He₂³⁺ at a bond length of 4, lowest σu state: a two-sided bound from Temple's inequality, and the terms that raise the lower bound

An electron moves around two fixed nuclei on the z axis: A, of charge 2, at z = −2, and B, of charge 2, at z = 2. Its distances are a from A and b from B. E is the lowest level with angular momentum 0 about the z axis that is odd in z. In atomic units, without the constant Coulomb energy between A and B,
  H = −∇²/2 + V, with V = −2/a − 2/b.
The task is to bound E from both sides, without a basis set. Proved bounds are rounded outwards at each step, starting from unrounded values. The window and the final percentages come from the printed energies, and a number after “at most” is rounded up.

Use the prolate spheroidal coordinates λ = (a + b)/4 and μ = (a − b)/4, and let p = λ² − μ², so that λ ≥ 1, −1 ≤ μ ≤ 1 and V = −2λ/p. The lowest state is unique and has no nodes beyond those that its symmetry forces, so it is χ times a function of λ and μ that is even in μ, where χ = z. As ∇²χ = 0, ∇²(χf) = χΔf, where Δf = ∇²f + 2∇χ·∇f/χ. Then
  |∇λ|² = (λ² − 1)/(4p), |∇μ|² = (1 − μ²)/(4p), ∇λ·∇μ = 0, Δλ = λ/p − 1/(2λp), Δμ = 1/(2μp) − μ/p.

Let E₁ be the next level among states of this form, or the start of their continuum if there is none. On these states (H − E)(H − E₁) ≥ 0, as no level lies between. For a trial state with mean ⟨H⟩ < E₁ and variance σ² = ⟨H²⟩ − ⟨H⟩², that gives
  ⟨H⟩ − σ²/(E₁ − ⟨H⟩) ≤ E ≤ ⟨H⟩ (Temple's inequality).
E₁ may be replaced by a proved lower bound that is still above ⟨H⟩, but not by a variational estimate, which is too high. So first bound E₁ from below.

In every state of this symmetry ⟨1/a⟩ = ⟨1/b⟩, so both nuclei may be put at A. Dropping the condition on parity can then only lower each level. The result is hydrogen-like, with levels −8/n², and among all states with this angular momentum about the axis there is one with n = 1 below those with n = 2. This proves E₁ ≥ −2.

So use E₁ ≥ −2. Now take ψ = χP exp(−S). For any function g,
  H(χg exp(−S)) = χ(Wg + ∇S·∇g − Δg/2) exp(−S), with W = V + ΔS/2 − |∇S|²/2.
The variance is the mean square of Hψ/ψ − ⟨H⟩, the deviation of the local energy. Each round shows how much of it lies in a few regions, but chooses its term by scanning a fixed list of 11 terms for P and 2 for S. A constant in a denominator is tried at two values, and the better is used. Terms are ranked by the lower bound that they give. The best term, one of the next four, the one with the lowest ⟨H⟩ and a few drawn at random are shortlisted and optimized more thoroughly, and the best of them is kept. A large variational calculation, which is no part of the proof, is done first to set the regions and the constants, to measure gains and to judge when to stop.
The tables below are only computed. Those of the shortlists use unrounded values, and leave out near-ties with the best. For each state that is kept, P is optimized again after S is rounded, and ⟨H⟩ and σ² are enclosed by quadrature with rigorous error bounds.

Start with S = 4.5λ and P = 1. The local energy is
  W = −1.125/(λp) − 2.53125(λ² − 1)/p + 0.25λ/p,
so its mean and variance follow from those of its terms, which are shown rounded:
  term | mean | covariances with the terms so far
  1/(λp) | 1.2612 | 1.484
  (λ² − 1)/p | 0.43388 | −0.0535, 0.07111
  λ/p | 1.6068 | 1.473, −0.0040, 1.499
Then ⟨H⟩ ≈ −2.1154 and σ² ≤ 1.30. Temple's correction is at most 1.30/0.115 ≤ 11.4, which proves −13.6 ≤ E ≤ −2.115.

Round 1. Of four regions, which may overlap, those with the most variance are:
  region | probability | share of σ² | mean deviation there
  min(a, b) < 0.25 | 3% | 63% | −4.3
  λ < 1.02 | 8% | 38% | −0.1
  μ² < 0.4 | 38% | 17% | 0.71
With S = αλ, some shortlisted terms for P have these values of ∇S·∇g − Δg/2:
  g = μ²/λ: (−3/λ + αμ²/λ² + 6μ²/λ − αμ²)/(4p)
  g = λ³: (6λ − 3αλ² − 9λ³ + 3αλ⁴)/(4p)
  g = 1/λ: (α/λ² + 1/λ − α)/(4p)
With all the parameters optimized again for each shortlisted term:
  term | its coefficient | ⟨H⟩ | σ² | lower bound
  μ⁴ in S | −0.86 | −2.41798 | 0.236 | −2.984
  μ²/λ in P | 14 | −2.46235 | 0.259 | −3.023
  λ³ in P | 0.29 | −2.11551 | 1.26 | −13.0
  1/λ in P | −8600 | −2.11548 | 1.25 | −13.0
  μ² in S | −1.5 | −2.48974 | 0.0157 | −2.5217
Keep μ² in S. Rounded, S = 5λ − 1.53μ² and P = 1.
Then ⟨H⟩ ≈ −2.48934 and σ² ≤ 0.0159. Temple's correction is at most 0.0159/0.489 ≤ 0.0326, which proves −2.5220 ≤ E ≤ −2.4893.

Round 2. Of four regions, which may overlap, those with the most variance are:
  region | probability | share of σ² | mean deviation there
  min(a, b) < 0.25 | 8% | 15% | −0.03
  λ < 1.02 | 8% | 22% | −0.03
  μ² < 0.4 | 13% | 55% | 0.23
With S = αλ + βμ², some shortlisted terms for P have these values of ∇S·∇g − Δg/2:
  g = λ: (1/λ − α − 2λ + αλ²)/(4p)
  g = μ²: (−3 + 5μ² + 4βμ² − 4βμ⁴)/(4p)
  g = μ²/λ: (−3/λ + αμ²/λ² + 6μ²/λ + 4βμ²/λ − αμ² − 4βμ⁴/λ)/(4p)
  g = μ⁶: (3(9μ⁶ − 7μ⁴) + 12β(μ⁶ − μ⁸))/(4p)
With all the parameters optimized again for each shortlisted term:
  term | its coefficient | ⟨H⟩ | σ² | lower bound
  λ in P | no gain (meaning under about 1% of what is left to gain)
  μ² in P | 1.6 | −2.49363 | 0.00249 | −2.4987
  μ²/λ in P | 1.7 | −2.49362 | 0.00234 | −2.4984
  μ⁴ in S | 0.27 | −2.49348 | 0.00309 | −2.4997
  μ⁶ in P | −0.096 | −2.49301 | 0.00495 | −2.5031
Keep μ²/λ in P, although μ² in P gives a lower ⟨H⟩. Rounded, S = 4.45λ − 0.84μ² and P = 1 + 1.76μ²/λ.
Then ⟨H⟩ ≈ −2.493626 and σ² ≤ 0.00235. Temple's correction is at most 0.00235/0.493 ≤ 0.00477, which proves −2.49840 ≤ E ≤ −2.49362.

Round 3. Of four regions, which may overlap, those with the most variance are:
  region | probability | share of σ² | mean deviation there
  λ < 1.02 | 7% | 16% | −0.037
  λ > 1.46 | 8% | 18% | 0.032
  μ² < 0.4 | 11% | 49% | 0.03
With S = αλ + βμ², some shortlisted terms for P have these values of ∇S·∇g − Δg/2:
  g = λμ⁴: (2λ(6μ⁴ − 5μ²) + 8βλ(μ⁴ − μ⁶) + μ⁴/λ + αμ⁴(λ² − 1))/(4p)
  g = 1/(0.5 + λ): (−1/(λ(0.5 + λ)²) − α(λ² − 1)/(0.5 + λ)² + 2λ/(0.5 + λ)² − (λ² − 1)/(0.5 + λ)³)/(4p)
  g = 1/λ: (α/λ² + 1/λ − α)/(4p)
  g = λ³: (6λ − 3αλ² − 9λ³ + 3αλ⁴)/(4p)
  g = λ²: (3 − 2αλ − 5λ² + 2αλ³)/(4p)
With all the parameters optimized again for each shortlisted term:
  term | its coefficient | ⟨H⟩ | σ² | lower bound
  λμ⁴ in P | 0.48 | −2.4943333 | 3.89×10⁻⁴ | −2.495120
  1/(0.5 + λ) in P | −5.4 | −2.4944123 | 8.00×10⁻⁵ | −2.494574
  1/λ in P | −15 | −2.4943100 | 3.62×10⁻⁴ | −2.495043
  λ³ in P | −0.035 | −2.4938872 | 0.00176 | −2.49746
  λ² in P | −0.10 | −2.4940081 | 0.00140 | −2.49683
Keep 1/(0.5 + λ) in P. Rounded, S = 4.08λ − 0.86μ² and P = 1 − 4.1μ²/λ − 5.3/(0.5 + λ).
Then ⟨H⟩ ≈ −2.4944115 and σ² ≤ 8.06×10⁻⁵. Temple's correction is at most 8.06×10⁻⁵/0.494 ≤ 1.64×10⁻⁴, which proves −2.494576 ≤ E ≤ −2.494411.

Round 4. Of four regions, which may overlap, those with the most variance are:
  region | probability | share of σ² | mean deviation there
  min(a, b) < 0.25 | 8% | 19% | −0.005
  λ < 1.02 | 7% | 24% | −0.005
  μ² < 0.4 | 11% | 45% | −0.003
With S = αλ + βμ², some shortlisted terms for P have these values of ∇S·∇g − Δg/2:
  g = μ⁴: (−10μ² + 14μ⁴ + 8βμ⁴ − 8βμ⁶)/(4p)
  g = λ²μ²: (−3λ² + 3μ² − 2αλμ² + 4βλ²μ² + 2αλ³μ² − 4βλ²μ⁴)/(4p)
  g = 1/(2 + λ): (−1/(λ(2 + λ)²) − α(λ² − 1)/(2 + λ)² + 2λ/(2 + λ)² − (λ² − 1)/(2 + λ)³)/(4p)
With all the parameters optimized again for each shortlisted term:
  term | its coefficient | ⟨H⟩ | σ² | lower bound
  μ² in P | −21 | −2.49441426 | 7.33×10⁻⁵ | −2.494562
  μ⁴ in P | −5.0 | −2.49441026 | 7.54×10⁻⁵ | −2.494563
  λ²μ² in P | no gain
  1/(2 + λ) in P | no gain
  μ⁴ in S | 0.051 | −2.49442103 | 1.50×10⁻⁵ | −2.4944513
  μ⁶ in P | 0.11 | −2.49441616 | 4.06×10⁻⁵ | −2.4944983
Keep μ⁴ in S. Rounded, S = 4.096λ − μ² + 0.052μ⁴ and P = 1 − 3.9μ²/λ − 5.78/(0.5 + λ).
Then ⟨H⟩ ≈ −2.49442100 and σ² ≤ 1.54×10⁻⁵. Temple's correction is at most 1.54×10⁻⁵/0.494 ≤ 3.12×10⁻⁵, which proves −2.4944523 ≤ E ≤ −2.4944210.

Round 5. Of four regions, which may overlap, those with the most variance are:
  region | probability | share of σ² | mean deviation there
  λ < 1.02 | 7% | 27% | −0.0061
  λ > 1.46 | 8% | 28% | −0.0030
  μ² < 0.4 | 11% | 43% | −0.0007
With S = αλ + βμ² + γμ⁴, some shortlisted terms for P have these values of ∇S·∇g − Δg/2:
  g = 1/λ: (α/λ² + 1/λ − α)/(4p)
  g = μ²: (−3 + 5μ² + 4βμ² − 4βμ⁴ + 8γμ⁴ − 8γμ⁶)/(4p)
  g = λ: (1/λ − α − 2λ + αλ²)/(4p)
  g = μ⁴: (2(7μ⁴ − 5μ²) + 8β(μ⁴ − μ⁶) + 16γ(μ⁶ − μ⁸))/(4p)
  g = 1/(2 + λ): (−1/(λ(2 + λ)²) − α(λ² − 1)/(2 + λ)² + 2λ/(2 + λ)² − (λ² − 1)/(2 + λ)³)/(4p)
With all the parameters optimized again for each shortlisted term:
  term | its coefficient | ⟨H⟩ | σ² | lower bound
  1/λ in P | −0.46 | −2.49442123 | 9.87×10⁻⁶ | −2.4944412
  μ² in P | −2.6 | −2.49442206 | 9.84×10⁻⁶ | −2.4944420
  λ in P | −0.069 | −2.49442107 | 1.18×10⁻⁵ | −2.4944450
  μ⁴ in P | −0.13 | −2.49442129 | 1.26×10⁻⁵ | −2.4944467
  1/(2 + λ) in P | 3.4 | −2.49442111 | 1.09×10⁻⁵ | −2.4944432
Keep 1/λ in P, although μ² in P gives a lower ⟨H⟩. Rounded, S = 4.084λ − 1.01μ² + 0.055μ⁴ and P = 1 − 4.12μ²/λ − 5.42/(0.5 + λ) − 0.46/λ.
Then ⟨H⟩ ≈ −2.49442125 and σ² ≤ 9.99×10⁻⁶. Temple's correction is at most 9.99×10⁻⁶/0.494 ≤ 2.03×10⁻⁵, which proves −2.4944416 ≤ E ≤ −2.4944212.
In one more round, the computed lower bound comes within the search's tolerance of the large calculation's E, and the search stops without proving it.

The window is 2.0×10⁻⁵ wide, at most 8.2×10⁻⁶ of the binding energy below the continuum for this symmetry at 0. The large variational calculation gives E ≈ −2.4944241 and E₁ ≤ −0.83 (computed). So 86% of the window lies below E, and a better bound on E₁ could cut Temple's correction by at most 71%.